Two-orbital bosons with pair exchange on the three-leg ladder at filling 1/2

Each site of the infinite three-leg ladder (A sites on the middle leg, B sites on the outer two) holds any number of bosons a and b, with n = n_a + n_b. An A site (1/3 of all) has 2 middle bonds and 2 rung bonds, and a B site has 2 outer bonds and 1 rung bond.
H = −Σ_middle K_ij − Σ_outer K_ij − ½ Σ_rung K_ij + Σ u_i, with K_ij = a_i†a_j + b_i†b_j + h.c. and u = 12n(n − 1) − 2(a†² + b†²)(a² + b²).
Bound e, the lowest energy per site at mean density ⟨n⟩ = 1/2.

Bounds and percentage ranges are rounded outwards (lower ends down, upper ends up). Gaps and other percentages come from the printed numbers.

Anderson's bound writes H as a sum of overlapping cluster Hamiltonians h, each at least its lowest level. Single bonds need no chemical potential here. Each h conserves N = Σ n, so small N can be diagonalized (levels at or near the minimum are rounded down, to certified floors). For the tail of large N, h is bounded by a sum of one-site floors, since ±K_ij ≤ n_i + n_j, and (a†² + b†²)(a² + b²) ≤ n² gives u ≥ −12n + 10n².
A middle bond has h = −K₁₂ + (1/3)(u₁ + u₂). On |b, b⟩, |a, b⟩, |a, a⟩, |b², 0⟩, |ab, 0⟩, |a², 0⟩ (symmetrized) it is [0, 0, 0, −2, 0, 0; 0, 0, 0, 0, −2, 0; 0, 0, 0, 0, 0, −2; −2, 0, 0, 20/3, 0, −4/3; 0, −2, 0, 0, 8, 0; 0, 0, −2, −4/3, 0, 20/3]. For N = 0…2 the lowest levels are 0, −1.0001, −0.667. For whole n the floor is (10/3)n² − 5n ≥ 5n − 20/3 on each end, so h ≥ 5N − 40/3, which is at least 1.6666 from N = 3 on.
An outer bond has h = −K₁₂ + 0.4(u₁ + u₂). For N = 0…2 the lowest levels are 0, −1.0001, −0.574. For whole n the floor is 4n² − 5.8n ≥ 5n − 6.8 on each end, so h ≥ 5N − 13.6, which is at least 1.4 from N = 3 on.
A rung bond, from A to B, has h = −½K₁₂ + (1/6)u₁ + 0.2u₂. For N = 0…2 the lowest levels are 0, −0.5001, −0.31. For whole n the floor is (5/3)n² − 2.5n ≥ 3n − 13/3 on A and 2n² − 2.9n ≥ 3n − 3.9 on B, so h ≥ 3N − 247/30, which is at least 0.7666 from N = 3 on.
So e ≥ 1/3 × (−1.0001) + 2/3 × (−1.0001) + 2/3 × (−0.5001) ≥ −1.334.

For the star of bonds around an A site, let h be 0.65u + 0.4n at the centre, plus the mean of 0.33u + 0.19n − K over its 2 middle neighbours, plus the mean of 0.34u + 0.12n − 0.81K over its 2 rung neighbours. For N = 0…6 the lowest levels are 0, −0.683, −0.9166, −0.916, −0.711, 0.029, 2.449. For whole n the floor is 6.5n² − 9.21n ≥ 2.67n − 5.38 on the centre, 1.65n² − 2.385n ≥ 2.67n − 3.51 on each of 2 tips and 1.7n² − 2.385n ≥ 2.67n − 3.355 on each of 2 tips, so h ≥ 2.67N − 19.11, which is at least −0.42 from N = 7 on.
For the star of bonds around a B site, let h be 0.46u + 0.32n at the centre, plus the mean of 0.37u + 0.32n − K over its 2 outer neighbours, plus 0.01u + 0.055n − 0.095K for its rung neighbour. For N = 0…5 the lowest levels are 0, −0.479, −0.4916, −0.414, −0.203, 0.223, and none is below 0.779 from there to N = 8. For whole n the floor is 4.6n² − 6.295n ≥ 1.05n − 2.745 on the centre, 1.85n² − 2.56n ≥ 1.05n − 1.76 on each of 2 tips and 0.1n² − 0.16n ≥ 1.05n − 3.66 on one tip, so h ≥ 1.05N − 9.925, which is at least −0.475 from N = 9 on.
The stars add up to H with u replaced by u + 0.7n, so e ≥ −0.35 + 1/3 × (−0.9166) + 2/3 × (−0.4916) ≥ −0.984.

Trial states bound e from above. The best Gutzwiller product of one-site states that was found has probabilities P(0), P(1), … ≈ 0.510, 0.485, 0.005, <0.001, … with a condensate amplitude of 0.56 on B, and 0.495, 0.498, 0.007, <0.001, … with a condensate amplitude of 0.58 on A. From its unrounded amplitudes, on-site energy 0.0978 and hopping −0.8615 give e ≤ −0.763. Products of clusters of 2 sites, holding 1/2 of the middle bonds and 1/2 of the outer bonds, give −0.797. Matrix-product states of bond dimension 2, 4, 8 and 12 give −0.803, −0.845, −0.855 and −0.857.

In the table, a cluster's bonds first have equal weights within a class, each with its share of its ends. Then each u, n and bond gets its own weight. The chemical potential is optimized for every entry. Sectors up to the listed N (lower for a row's smaller clusters) are certified one by one, on symmetric states, which hold the lowest level by Perron–Frobenius. Gaps from the reweighted bounds to −0.857 are relative to T = 0.944, the size of the hopping energy in the matrix-product state.
clusters | sites | N ≤ | states in the largest sector | e ≥ (equal) | e ≥ (reweighted) | gap | seconds
bonds | 2, 2, 2 | 18 | 1330 | −1.334 | −1.334 | 51% | 1
pairs of adjacent bonds of one class | 3, 3, 3 | 5 | 136 | −1.051 | −1.041 | 19% | 0.3
4-rings | 4 | 6 | 868 | −1.101 | −1.101 | 26% | 0.1
stars | 5, 4 | 9 | 14516 | −0.987 | −0.984 | 13% | 4
two 4-rings on one bond | 6, 6 | 9 | 84880 | −1.007 | −0.948 | 9.6% | 38
sections 2 sites long | 6 | 9 | 42440 | −1.076 | −1.076 | 23% | 8

Once averaged over the lattice's symmetries, a state has the same ⟨n⟩, ⟨u⟩ and ⟨K⟩ throughout each class, and reweighting exploits that. The optimum of the equally weighted two 4-rings on one bond has these uncertified averages (leaving out a cluster whose bonds' best weights are nearly 0, where any missing share lies):
part | averages | its best share of the class's u or K
α: 2 A sites of degree 2 | ⟨n⟩ = 0.50, ⟨u⟩ = 0.091 | 0.32
β: 1 A site of degree 3 | ⟨n⟩ = 0.52, ⟨u⟩ = 0.108 | 0.67
γ: 2 B sites of degree 2 | ⟨n⟩ = 0.49, ⟨u⟩ = 0.064 | 0.39
δ: 1 B site of degree 3 | ⟨n⟩ = 0.50, ⟨u⟩ = 0.072 | 0.61
2 middle bonds α–β | ⟨K⟩ = 0.83 | 1.00
2 rung bonds α–γ | ⟨K⟩ = 0.72 | 0.05
1 rung bond β–δ | ⟨K⟩ = 0.59 | 0.94
2 outer bonds δ–γ | ⟨K⟩ = 0.80 | 1.00
After reweighting, ⟨u⟩ = 0.104 on A sites, ⟨u⟩ = 0.078 on B sites, ⟨K⟩ = 0.80 on middle bonds, ⟨K⟩ = 0.70 on rung bonds and ⟨K⟩ = 0.80 on outer bonds. Leaving the weights of n, of u or of the bonds unoptimized gives −0.957, −0.983 or −1.005. With all weights free, also making equivalent sites agree on every P(n) up to n = 4 adds nothing visible. Thus −0.948 ≤ e ≤ −0.857, and the Gutzwiller bound is too high by 9.9% to 20% of T.

With the hopping scaled by s, using reweighted pairs of adjacent bonds of one class:
s | e ≥ | Gutzwiller e ≤
1/4 | −0.243 | −0.172
1/2 | −0.498 | −0.357
3/4 | −0.765 | −0.554
5/4 | −1.326 | −0.984
3/2 | −1.619 | −1.217
2 | −2.220 | −1.711
As e is concave in s, the true hopping energy at s = 1 is at least (−2.22 + 0.857)/1 = −1.363 and at most (−0.857 + 0.243)/0.75 < −0.818.